A particle in a heptomino

· · A B
C D E ·
F · G ·

A to G are unit squares. Bound the lowest eigenvalue λ of the continuum −∇² in the lettered region, with ψ = 0 on its walls. Is the five-point finite-difference eigenvalue a bound here?

Bounds are rounded outwards (lower ones down, upper ones up). Gaps and percentages come from the printed bounds.

Enlarging the region lowers λ, so the enclosing 4×3 box gives λ ≥ π²(1/16 + 1/9) ≥ 1.713. Rounding it into a disc of the same area 7 also lowers it (Faber–Krahn), so λ ≥ 2.4048²π/7 ≥ 2.595. Along a wall-to-wall chord of length ℓ, the kinetic energy is at least π²/ℓ² per unit probability. Summed over the axis-parallel chords through a point, 1/ℓ² is 1/9 + 1/9 = 2/9 in E; 1/9 + 1/4 = 13/36 in A and C; 1/9 + 1 = 10/9 in D and G; 1/4 + 1 = 5/4 in B and F. So λ ≥ 2π²/9 ≥ 2.193.

The inscribed 1×3 rectangle AEG gives λ ≤ 10π²/9 ≤ 10.97. A better trial state mixes the normalized ground states of four rectangles, each extended by zero: u₁ on AEG (1×3, level 10.97), u₂ on CDE (3×1, level 10.97), u₃ on AB (2×1, level 12.34) and u₄ on CF (1×2, level 12.34). Where they overlap, (∫uᵢuⱼ, ∫∇uᵢ·∇uⱼ) is (0.256, 0.563) for u₁u₂; (0.214, 0.767) for u₁u₃ and u₂u₄. These are rounded to the safe side, and ψ = 10u₁ + 10u₂ + 3u₃ + 3u₄ has ∫ψ² ≥ 294.88 and ∫|∇ψ|² ≤ 2620.76, so λ ≤ 8.888.

Hersch's method gives each shared edge its own number p, and adds p∫ψ² over that edge to the energy on one side and −p∫ψ² on the other, which changes nothing in total. Each square then separates into intervals with these Robin coefficients at their ends (∞ at walls), and λ is at least the lowest square's level. The table gives each interval's two coefficients and its ground state, with rounded constants and coordinates measured within the square, and adds up the exact levels, each rounded down.

square | x ends: ground state | y ends: ground state | level ≥
A | (∞, 1.9): sin(2.27x) | (−0.4, ∞): sin(1.26(1−y)) | 5.14 + 1.59 = 6.73
B | (−1.9, ∞): sinh(1.80(1−x)) | (∞, ∞): sin(πy) | −3.24 + 9.86 = 6.62
C | (∞, −0.4): sin(1.26x) | (1.9, ∞): sin(2.27(1−y)) | 1.59 + 5.14 = 6.73
D | (0.4, −1.7): cosh(1.76x + 0.23) | (∞, ∞): sin(πy) | −3.12 + 9.86 = 6.74
E | (1.7, ∞): sin(2.22(1−x)) | (1.9, 0.4): cos(1.28y − 0.98) | 4.94 + 1.63 = 6.57
F | (∞, ∞): sin(πx) | (∞, −1.9): sinh(1.80y) | 9.86 − 3.24 = 6.62
G | (∞, ∞): sin(πx) | (∞, −1.9): sinh(1.80y) | 9.86 − 3.24 = 6.62

Hence λ ≥ 6.57, set by E. Subdividing tightens this. Each row below uses the optimal p on its grid for the lower bound, and Rayleigh–Ritz with piecewise biquadratic functions for the upper one. Graded parts grow as 1:3:5:… from both ends.

parts per side | numbers p | functions | lower | upper | gap/upper | time
1 | 6 | 13 | 6.65 | 7.93 | 16% | 7 ms
2 equal | 40 | 81 | 6.99 | 7.80 | 10% | 10 ms
4 equal | 192 | 385 | 7.33 | 7.72 | 5.1% | 30 ms
8 equal | 832 | 1665 | 7.51 | 7.69 | 2.3% | 90 ms
8 graded | 832 | 1665 | 7.592 | 7.675 | 1.1% | 80 ms
16 graded | 3456 | 6913 | 7.647 | 7.672 | 0.33% | 0.4 s

The certificate's 6.57 closes 78% of the gap between Faber–Krahn's 2.595 and the upper bound 7.672.

On a box, the five-point Laplacian always underestimates λ. On this region it gives, in floating point:

spacing | inner points | eigenvalue | verdict
1/2 | 13 | 7.673 | too high
1/3 | 40 | 7.890 | too high
1/4 | 81 | 7.892 | too high
1/6 | 205 | 7.841 | too high
1/8 | 385 | 7.801 | too high
1/12 | 913 | 7.756 | too high
1/16 | 1665 | 7.732 | too high
1/24 | 3841 | 7.709 | too high

So it is not a lower bound here.